The magnetization curve of the spin-(3/2, ½, 2, ½) Heisenberg chain of corner-sharing pentagons

Each cell n ∈ ℤ has spins aₙ, bₙ, cₙ and dₙ of lengths 3/2, ½, 2 and ½ (ħ = 1), and

H = H₀ − h Sᶻ_total, with H₀ = Σₙ [−aₙ·bₙ − bₙ·dₙ − dₙ·aₙ₊₁ + 2 (aₙ·cₙ + cₙ·aₙ₊₁)].

Bound M, the ground state's Sᶻ per cell, for h ≥ 0.

Bounds on energies, M and h are rounded outwards (lower ones down, upper ones up). Widths come from the printed bounds.

Let e(h) be the ground-state energy per cell. At h = 9, the translates of

K = −a₁·b₁ − b₁·d₁ − d₁·a₂ + 2 a₁·c₁ + 2 c₁·a₂ − 4.5 aᶻ₁ − 4.5 aᶻ₂ − 9 bᶻ₁ − 9 cᶻ₁ − 9 dᶻ₁

add up to H. The lowest sectors of K begin at −32.111 for total Sᶻ = 2 (39 states), −33.903 for 3 (25), −34.436 for 4 (13) and −33.283 for 5 (5). So e(9) ≥ −34.436.

Below, L ≤ e comes in the same way from clusters of up to seven spins, with optimized weights. These are separate certificates, which are not printed, and L(9) = −34.052 improves on the bound from K. A matrix-product state with ⟨H₀⟩ ≤ ε and magnetization m (both rounded safely) gives e ≤ U = ε − hm, rounded up. Reversing all spins shows that M ≥ 0 for h > 0. A ground state at h is a trial state at h′, so (h′ − h)M ≤ U(h) − L(h′), and the best h′ on each side gives the last column. A cluster certificate proves M = 4.5 for h > 13.501.

h | ε | m | U | L | proved M
0 | −16.0384 | 0.0234 | −16.0384 | −16.685 | within ±1.03
1.5 | −15.4031 | 1.0978 | −17.0498 | −17.577 | 0.24 to 1.83
3 | −14.1701 | 1.6727 | −19.1882 | −19.782 | 1.07 to 2.22
4.5 | −12.7845 | 2.0433 | −21.9793 | −22.587 | 1.46 to 2.55
6 | −10.8798 | 2.406 | −25.3158 | −25.832 | 1.84 to 2.87
7.5 | −8.3837 | 2.7756 | −29.2007 | −29.619 | 2.24 to 3.24
9 | −5.2729 | 3.1526 | −33.6463 | −34.052 | 2.68 to 3.59
10.5 | −1.516 | 3.5378 | −38.6629 | −39.023 | 3.07 to 3.90
12 | 2.9517 | 3.9348 | −44.2659 | −44.501 | 3.49 to 4.16
13.5 | 10.24998 | 4.49999 | −50.49988 | −50.50001 | 3.99 to 4.5
15 | 10.25 | 4.5 | −57.25 | −57.25 | 4.5

The trial magnetization rises at every step of this grid until it saturates.

At h = 7.5, the rows 6 and 9 give (−25.832 + 29.2007)/1.5 ≤ M ≤ (−29.2007 + 34.052)/1.5. That interval depends on the cluster (a run of sites in the order a₁, b₁, c₁, d₁, a₂, …) as follows.

best of up to three clusters of each length, by the sum of both L | L(6) | L(9) | M(7.5) | width, as a part of saturation | time
a₁…a₂ | −26.388 | −34.436 | 1.87 to 3.50 | 36% | 0.06 s
a₁…b₂ | −26.379 | −34.433 | 1.88 to 3.49 | 36% | 0.1 s
first table (up to 7 spins) | −25.832 | −34.052 | 2.24 to 3.24 | 22% | 0.5 s

The rounded table can't prove an exactly flat plateau, but it limits how wide one can be. A state of magnetization M has ⟨H₀⟩ ≥ L + hM for every row of the first table. To be a ground state it must lie at or below every trial energy, which is possible only between the fields listed here for chosen values of M.

M | ⟨H₀⟩ ≥ | lowest h | highest h
1/2 | −16.685 | 0 | (−15.4031 + 16.685)/(1.0978 − 0.5) ≤ 2.15
3/2 | −15.282 | (−15.282 + 16.0384)/(1.5 − 0.0234) ≥ 0.51 | (−12.7845 + 15.282)/(2.0433 − 1.5) ≤ 4.60
5/2 | −10.832 | (−10.832 + 12.7845)/(2.5 − 2.0433) ≥ 4.27 | (−5.2729 + 10.832)/(3.1526 − 2.5) ≤ 8.52
7/2 | −2.273 | (−2.273 + 5.2729)/(3.5 − 3.1526) ≥ 8.63 | (2.9517 + 2.273)/(3.9348 − 3.5) ≤ 12.02